Handy–Bessis bounds for a superconducting island with Josephson energy cos 2φ − 12 cos 3φ − 10 cos 4φ

A superconducting island has H = 4n² + V in units of its charging energy e²/2C, with V = cos 2φ − 12 cos 3φ − 10 cos 4φ. The phase φ has period 2π, and n = −i d/dφ counts Cooper pairs, with no cut-off. Bound the lowest level, E₀.

Bounds, including derived ones, are rounded outwards (lower ones down, upper ones up). Widths come from the printed numbers.

The lowest state has no node, so cₜ = ∫ψ cos tφ dφ are the moments of a positive measure. For a test function h, (H − E)h = R with
  R = −4h″ + (cos 2φ − 12 cos 3φ − 10 cos 4φ − E)h.
At E = E₀, ∫Rψ dφ = 0. Taking h = cos tφ gives
  −5cₜ₊₄ − 6cₜ₊₃ + 0.5cₜ₊₂ + [4t² − E]cₜ + 0.5cₜ₋₂ − 6cₜ₋₃ − 5cₜ₋₄ = 0
With c₀ = 1, in terms of E, c₁, c₂ and c₃,
  c₄ = −0.1E + 0.1c₂ − 1.2c₃
  c₅ = 0.12E + 0.9c₁ − 0.2Ec₁ − 1.32c₂ + 0.54c₃
  c₆ = 0.1 − 0.154E − 2.28c₁ + 0.24Ec₁ + 3.794c₂ − 0.2Ec₂ − 0.768c₃
  c₇ = (−3300 + 492E + 4815c₁ − 770Ec₁ − 11712c₂ + 600Ec₂ + 20439c₃ − 500Ec₃)/2500
  c₈ = (14850 − 38289E + 500E² − 93480c₁ + 9840Ec₁ + 184529c₂ − 8200Ec₂ − 631188c₃ + 12000Ec₃)/25000

Their Toeplitz matrix must be positive. Where that fails, some h has R > 0, which the integral above forbids at E₀. At E = −3.6,
  h = 270 + 120 cos φ + 37 cos 2φ + 96 cos 3φ + 50 cos 4φ + 8 cos 5φ + 5 cos 6φ + 4 cos 7φ + cos 8φ
  h″ = −120 cos φ − 148 cos 2φ − 864 cos 3φ − 800 cos 4φ − 200 cos 5φ − 180 cos 6φ − 196 cos 7φ − 64 cos 8φ
  R = 164.5 − 22 cos φ + 42.2 cos 2φ − 24.4 cos 3φ − 48 cos 4φ + 50.8 cos 5φ + 2.5 cos 6φ + 22.4 cos 7φ − 35.9 cos 8φ − 68 cos 9φ − 48.5 cos 10φ − 26 cos 11φ − 5 cos 12φ
R is positive, with minimum 4.6 at φ = 0. As h > 0 too, the local energy E + R/h exceeds E, and E₀ > −3.6 (Barta).
At E = −2.7,
  h = −257 − 130 cos φ − 40 cos 2φ − 96 cos 3φ − 50 cos 4φ − 8 cos 5φ − 5 cos 6φ − 4 cos 7φ − cos 8φ
  h″ = 130 cos φ + 160 cos 2φ + 864 cos 3φ + 800 cos 4φ + 200 cos 5φ + 180 cos 6φ + 196 cos 7φ + 64 cos 8φ
  R = 112.1 + 76 cos φ + 23 cos 2φ − 0.2 cos 3φ + 21.5 cos 4φ + 24.4 cos 5φ + 17 cos 6φ − 18.8 cos 7φ + 36.8 cos 8φ + 68 cos 9φ + 48.5 cos 10φ + 26 cos 11φ + 5 cos 12φ
R is positive, with minimum 15 at φ ≈ ±1.78. Here h < 0, so the local energy E + R/h is below E, and E₀ < −2.7.
The table has the best bounds found as more moments are used, each with an exactly checked h. Diagonalization guides the search for E. The interval's width is relative to the first excitation energy, E₁ − E₀ ≈ 3.10.

moments up to | largest parity block | E₀ | width | seconds
harmonic 4 | 3 | [−21.2, 19.7] | 13 | 0.06
harmonic 6 | 4 | [−18.4, 8.0] | 8.5 | 0.03
harmonic 8 | 5 | [−7.2, 0.1] | 2.4 | 0.04
harmonic 10 | 6 | [−5.6, −0.2] | 1.7 | 0.05
harmonic 12 | 7 | [−3.44, −2.84] | 0.19 | 0.06
harmonic 14 | 8 | [−3.22, −3.04] | 0.058 | 0.07
harmonic 16 | 9 | [−3.138, −3.123] | 0.0048 | 0.09
harmonic 20 | 11 | [−3.13053, −3.13038] | 4.8×10⁻⁵ | 0.1
harmonic 24 | 13 | [−3.13045847, −3.13045763] | 2.7×10⁻⁷ | 0.2
harmonic 28 | 15 | [−3.13045806, −3.13045804] | 6.5×10⁻⁹ | 0.3

Perturbation theory about the free island multiplies its lowest state by 1 + h₁ + h₂ + …, with
  h₁ = (−6 cos 2φ + 32 cos 3φ + 15 cos 4φ)/96
  h₂ = (46569600 cos φ − 2205000 cos 2φ + 44100 cos 4φ − 489216 cos 5φ + 1009400 cos 6φ + 1200000 cos 7φ + 275625 cos 8φ)/90316800
Its partial sums, of the terms as rounded, compare with the best bounds on E₀ as follows.

order | energy term | sum | (sum − nearer bound)/(E₁ − E₀)
0 and 1 | 0 | 0 | 1.0
2 | −2.8125 | −2.8125 | 0.10
3 | −15/1024 ≈ −0.0146 | −2.8271 | 0.098
4 | ≈ −0.3694 | −3.1965 | −0.021
5 | ≈ 0.1591 | −3.0374 | 0.030
6 | ≈ −0.0574 | −3.0948 | 0.012

Let E* be the lowest level for V = cos 2φ − 6 cos 3φ − 10 cos 4φ. With test functions h,
  R = −4h″ + (cos 2φ − 6 cos 3φ − 10 cos 4φ − E)h
  −5cₜ₊₄ − 3cₜ₊₃ + 0.5cₜ₊₂ + [4t² − E]cₜ + 0.5cₜ₋₂ − 3cₜ₋₃ − 5cₜ₋₄ = 0
  c₄ = −0.1E + 0.1c₂ − 0.6c₃
  c₅ = 0.06E + 0.9c₁ − 0.2Ec₁ − 0.66c₂ − 0.54c₃
  c₆ = 0.1 − 0.046E − 1.14c₁ + 0.12Ec₁ + 2.606c₂ − 0.2Ec₂ + 0.264c₃
At E = −4,
  h = 6200 + 1000 cos φ + 1000 cos 3φ + 1000 cos 4φ + cos 6φ
  h″ = −1000 cos φ − 9000 cos 3φ − 16000 cos 4φ − 36 cos 6φ
  R = 16800 + 1000 cos φ + 3695 cos 2φ − 1703 cos 3φ + 3000.5 cos 4φ − 4500 cos 5φ − 2352 cos 6φ − 8000 cos 7φ − 4999.5 cos 8φ − 3 cos 9φ − 5 cos 10φ
R is positive, with minimum 2900 at φ = 0. Also h > 0, so E* > −4.
Moments up to harmonic 28 put E* in [−1.39745911, −1.39745910], and E* − E₀ in [1.73299893, 1.73299896].